Gap of a valence-bond solid of spins 2, 1 and 3

An infinite chain repeats the sites A, B, C, D, of spins 2, 1, 2, 3. H = Σhᵢ has P(3) on AB, P(3) on BC, P(3) + P(4) + P(5) on CD and P(3) + P(4) + P(5) on DA, where P(J) projects two neighbours on total spin J. Bound the bulk gap Δ.

All bounds are rounded outwards (lower ones down, upper ones up). The percentage width comes from the printed bounds, as does the percentage after “at least”, which is rounded down.

The ground state Ω has n = 1, 1, 3, 3 spin-½ singlets on AB, BC, CD, DA, which caps J at 2, 2, 2, 2, and is unique by the AKLT argument. With x = Sᵢ·Sᵢ₊₁:
AB, BC: J = 1, 2, 3 has x = −3, −1, 2, so h = (x + 3)(x + 1)/15
CD, DA: J = 1, 2, 3, 4, 5 has x = −8, −6, −3, 1, 6, so h = (x + 8)(x + 6)(3x² − 26x + 63)/2520

Upper bounds. The single mode ΣuᵢSᵢᶻΩ is orthogonal to Ω. Sᵢᶻ raises a bond's total spin J by at most 1, so the bond costs K|uᵢ − uᵢ₊₁|², with K the product of the top J's probability, the mean squared matrix element and the first penalty. Correlations are ⟨SᵢᶻSⱼᶻ⟩ = (Sᵢ+1)(Sⱼ+1)/3 times −n/(n+2) for each bond between.
bond | J: probability | squared element | K | −n/(n+2)
AB | 1: 1/2, 2: 1/2 | 2 → 3: 14/45 | 7/45 | −1/3
BC | 1: 1/2, 2: 1/2 | 2 → 3: 14/45 | 7/45 | −1/3
CD | 1: 3/5, 2: 2/5 | 2 → 3: 6/5 | 12/25 | −3/5
DA | 1: 3/5, 2: 2/5 | 2 → 3: 6/5 | 12/25 | −3/5
For uᵢ = (−1)ⁱ a cell has energy 1144/225 and squared norm 268/9, so Δ ≤ 286/1675. Optimizing a plane wave that alters Ω's matrix-product tensors on 1, 2, 3 sites (24, 84, 362 parameters, 0.9 s) gives Δ ≤ 0.1707, 0.142, 0.1390 at a phase per cell of 0. On 2 sites, waves with Sᶻ = 0, 1, 2 give 0.142, 0.142, 0.400.

On three sites the penalized spins of the two bonds overlap by 6j symbols. The lowest sectors of h₁ + h₂ with several states in which both bonds can be penalized:
sites | total spin | bond spins | overlaps | least nonzero level
ABC | 2 | 3 × 3 | [[1/5]] | 4/5
ABC | 3 | 3 × 3 | [[2/5]] | 3/5
ABC | 4 | 3 × 3 | [[2/3]] | 1/3
BCD | 2 | 3 × 3 | [[2/5]] | 3/5
BCD | 3 | 3 × 3,4 | [[√2/2,1/√14]] | (E − 1)(7E² − 14E + 3) = 0, E = (7 − 2√7)/7
BCD | 4 | 3 × 3,4,5 | [[√22/6,√330/30,√5/15]] | 1
BCD | 5 | 3 × 4,5 | [[2√5/5,√5/5]] | 1
CDA | 1 | 3 × 3 | [[2/5]] | 3/5
CDA | 2 | 3,4 × 3,4 | [[7/10,√21/14], [√21/14,1/14]] | (35E² − 43E + 6)(35E² − 97E + 60) = 0, E = (43 − √1009)/70
CDA | 3 | 3,4,5 × 3,4,5 | [[19/60,√7/4,√77/42], [√7/4,41/140,√11/70], [√77/42,√11/70,1/210]] | (E − 2)(490E² − 791E + 300)(490E² − 1169E + 678) = 0, E = 0.6091
DAB has the same least levels as BCD.
Over all sectors, listed or not, the nonzero levels are at least 1/3 on ABC; 0.244 on BCD and DAB; 0.1605 on CDA. As H² ≥ Σ(hᵢ + hᵢ₊₁)² − Σhᵢ², and h² is at most its largest weight times h, H² ≥ γH holds with γ, set by CD, equal to 0.244 + 0.1605 − 1, which is not positive.

Lower bounds. Let εₘ be the least nonzero level of m consecutive terms with open ends. Terms more than 1 apart commute, so their products are ≥ 0, and ‖h‖ ≤ 1. Squaring the block and adding its translates, as Knabe did, then gives Δ ≥ (mεₘ − 1)/(m − 1), which no length below makes positive. Gosset and Mozgunov's weights j(m + 1 − j) on the terms give (35/32)(ε₅ − 1/7) at m = 5. More flexibly, a semidefinite program makes Σᵢⱼhᵢhⱼ/(m − |i − j|) − γΣhᵢ/m + Y⊗1 − 1⊗Y ≥ 0 on the block, where Y acts on the excited states of m − 1 terms, within each total spin. Over all translates Y cancels and only distant products are missing, so H² ≥ γH and Δ ≥ γ.
m | largest matrix | εₘ ≥ | its total spin and sites | Gosset–Mozgunov | unknowns in Y | γ | seconds
2 | 5 | 0.1605 | 2, CDA | none | 8 | fails (≈ −0.51) | 0.08
3 | 13 | 0.1621 | 1, BCDA | none | 103 | 0.0497 | 0.4
4 | 63 | 0.1538 | 2, BCDAB | none | 1354 | 0.1296 | 2
5 | 280 | 0.1545 | 0, ABCDAB | 0.0127 | – | not run | 0.8

What mattered at m = 4. Each version of that inequality is limited by a worst block state (uncertified), whose products at distance 0, 1, … add up to about the best γ, in units of its energy. With Y = 0 it has 18, 32, 32, 18% of its energy on successive terms (averaged over degenerate states), whereas Y forces equal shares, on average over where the block starts.
version | % of its energy in the leading parts of h | products by distance | γ
Y = 0 | CD(3): 38, DA(3): 38, AB(3): 9, BC(3): 9, the rest: 6 | 1.000, −1.192, 0.128, 0.002 | none
no products beyond distance 1 | CD(3): 29, DA(3): 29, AB(3): 18, BC(3): 18, the rest: 6 | 1.000, −1.134 | none
full | CD(3): 33, DA(3): 33, AB(3): 15, BC(3): 15, the rest: 3 (100% in all before rounding) | 1.000, −1.008, 0.133, 0.004 | 0.1296

So 0.1296 ≤ Δ ≤ 0.1390, a width of 6.8% of the upper bound. The bound from the best explicit u above is too high by at least 22%.